Order of two Bloch levels at Γ in a square lattice with plane group p4mm

A particle in the infinite continuum has H = −∇² + V, with

V = −0.4 C₁ − 0.6 C₂
C₁ = cos 2x + cos 2y
C₂ = cos 2x cos y + cos x cos 2y

Lengths are in units of a/2π and energies of (2πħ/a)²/2m, for a square of side a. Reciprocal vectors G = (h, j) have integer entries, and |G|² = h² + j².

At Bloch vector k = (0, 0), sector A is even under (x, y) → (−x, y), and odd under (−y, −x). Sector B is even under (x, −y), and odd under (−x, y). Bound their lowest levels, E_A and E_B, and Δ = E_B − E_A.

Bounds are rounded outwards (lower ones down, upper ones up). Percentages, and bounds on Δ for this V, come from the printed numbers.

Term by term, V ≥ v = −(0.4×2 + 0.6×2) = −2.

Sector A has symmetrized waves of kinetic energy 1, 4, 5, …, of which eight are needed.

function | kinetic energy t | mean square
f₁ = cos x − cos y | 1 | 1
f₂ = cos 2x − cos 2y | 4 | 1
f₃ = cos 2x cos y − cos x cos 2y | 5 | 1/2
f₄ = cos 3x − cos 3y | 9 | 1
f₅ = cos 3x cos y − cos x cos 3y | 10 | 1/2
f₆ = cos 3x cos 2y − cos 2x cos 3y | 13 | 1/2
f₇ = cos 4x − cos 4y | 16 | 1
f₈ = cos 4x cos y − cos x cos 4y | 17 | 1/2

C₁f₁ = (1/2) f₁ − f₃ + (1/2) f₄
C₂f₁ = −(1/2) f₂ + (1/2) f₅
Vf₁ = −0.2 f₁ + 0.3 f₂ + 0.4 f₃ − 0.2 f₄ − 0.3 f₅
C₁f₂ = (1/2) f₇
C₂f₂ = −(1/2) f₁ − (1/2) f₃ + (1/2) f₆ + (1/2) f₈
Vf₂ = 0.3 f₁ + 0.3 f₃ − 0.3 f₆ − 0.2 f₇ − 0.3 f₈

So f₁ has energy θ = 1 − 0.2 = 0.8, and squared couplings (after normalization) w₂ = 0.3² = 0.09, w₃ = 0.4²/2 = 0.08, w₄ = 0.2² = 0.04 and w₅ = 0.3²/2 = 0.045. Orthogonal to f₁ and f₂, H ≥ t + v ≥ 5 − 2 = 3. So E = 0.729 is a lower bound if the Schur complement of H − E on f₁ and f₂ is nonnegative. Each other function lowers that by at most the product of its couplings over t + v − E, which leaves [[a, b], [b, c]], with
a = 0.071 − 0.08/2.271 − 0.04/6.271 − 0.045/7.271 ≥ 0.0232
c = 3.271 − 0.045/2.271 − 0.045/10.271 − 0.04/13.271 − 0.045/14.271 ≥ 3.2406
|b| = |0.3 − 0.06/2.271| ≤ 0.2736
As a > 0 and ac ≥ b², E_A ≥ 0.729. From above, f₁ + u f₂ has energy (0.8 + 0.6 u + 4 u²)/(1 + u²), and u = −0.093 gives E_A ≤ 0.773.

Sector B starts at t = 1, 2, 4, …, of which ten are needed.

function | t | mean square
g₁ = sin x | 1 | 1/2
g₂ = sin x cos y | 2 | 1/4
g₃ = sin 2x cos y | 5 | 1/4
g₄ = sin x cos 2y | 5 | 1/4
g₅ = sin 2x cos 2y | 8 | 1/4
g₆ = sin 3x | 9 | 1/2
g₇ = sin 3x cos y | 10 | 1/4
g₈ = sin x cos 3y | 10 | 1/4
g₉ = sin 3x cos 2y | 13 | 1/4
g₁₀ = sin 2x cos 3y | 13 | 1/4

C₁g₁ = −(1/2) g₁ + g₄ + (1/2) g₆
C₂g₁ = −(1/2) g₂ + (1/2) g₅ + (1/2) g₇
Vg₁ = 0.2 g₁ + 0.3 g₂ − 0.4 g₄ − 0.3 g₅ − 0.2 g₆ − 0.3 g₇
C₁g₂ = (1/2) g₇ + (1/2) g₈
C₂g₂ = −(1/4) g₁ + (1/4) g₃ − (1/4) g₄ + (1/4) g₆ + (1/4) g₉ + (1/4) g₁₀
Vg₂ = 0.15 g₁ − 0.15 g₃ + 0.15 g₄ − 0.15 g₆ − 0.2 g₇ − 0.2 g₈ − 0.15 g₉ − 0.15 g₁₀

Here θ = 1 + 0.2 = 1.2, and w₂ = 0.3²/2 = 0.045, w₄ = 0.4²/2 = 0.08, w₅ = 0.3²/2 = 0.045, w₆ = 0.2² = 0.04 and w₇ = 0.3²/2 = 0.045. Keeping g₁ and g₂, with E = 1.07 below 4 − 2:
a = 0.13 − 0.08/1.93 − 0.045/4.93 − 0.04/5.93 − 0.045/6.93 ≥ 0.066
c = 0.465 − 0.0225/1.93 − 0.0225/5.93 − 0.04/6.93 − 0.0225/9.93 ≥ 0.441
|b| = |0.15 + 0.03/1.93 − 0.03/5.93 − 0.03/6.93| ≤ 0.157
As a > 0 and ac ≥ b², E_B ≥ 1.07. From above, g₁ + u g₂ has energy (1.2 + 0.3 u + u²)/(1 + 0.5 u²), and u = −0.35 gives E_B ≤ 1.15.

So far 0.297 ≤ Δ ≤ 0.421, which already puts A lower. Now let P project on a sector's n functions of least kinetic energy, listed above or not. Ritz's upper bound ignores the rest. Schur's lower bound keeps the couplings to them, but lowers V to −2 among them. Aronszajn's lowers W = V + 2 ≥ 0 to WP(PWP)⁻¹PW, and also bounds the second level, which Temple's inequality needs.

sector | n | Ritz (upper) | Schur | Aronszajn | Temple | (upper − best lower)/splitting | time
A | 1 | 0.80 | 0.68 | 0.69 | 0.60 | 30% | 2 ms
A | 3 | 0.756 | 0.742 | 0.742 | 0.728 | 3.8% | 2 ms
A | 7 | 0.745312 | 0.745245 | 0.745245 | 0.744992 | 0.018% | 2 ms
A | 16 | 0.74525292 | 0.74525290 | 0.74525290 | 0.74525287 | 5.5×10⁻⁶% | 2 ms
B | 1 | 1.20 | −0.04 | −0.02 | no bound | 334% | 3 ms
B | 3 | 1.148 | 1.079 | 1.082 | 0.922 | 18% | 3 ms
B | 7 | 1.1141 | 1.1092 | 1.1092 | 1.0759 | 1.3% | 3 ms
B | 17 | 1.1102495 | 1.1102403 | 1.1102404 | 1.1100252 | 0.0025% | 3 ms
B | 40 | 1.11024103 | 1.11024102 | 1.11024102 | 1.11024101 | 2.7×10⁻⁶% | 4 ms

Hence 0.36498810 ≤ Δ ≤ 0.36498813, and A is lower. Among all the levels at this k (uncertified), E_A is band 3 and E_B is shared by bands 4 and 5.

First-order perturbation theory gives Δ = 0.4. Second order gives 0.8 − 0.09/3 − 0.08/4 − 0.04/8 − 0.045/9 ≈ 0.7400 for A, which is provably too low, by about 1.4% of |Δ|. For B it gives 1.2 − 0.045/1 − 0.08/4 − 0.045/7 − 0.04/8 − 0.045/9 ≈ 1.1186, which is provably too high, by about 2.3% of |Δ|.

By Hellmann–Feynman, ⟨C⟩ is a level's slope in that term's amplitude. The means in the converged states are uncertified, and the last column is proved.

term | mean in f₁ | in state A | in g₁ | in state B | Δ without the term
C₁ | 1/2 | 0.61 | −1/2 | −0.35 | [−0.0200, −0.0199]
C₂ | 0 | 0.10 | 0 | 0.21 | [0.399, 0.400]

Removing C₁ reverses the order.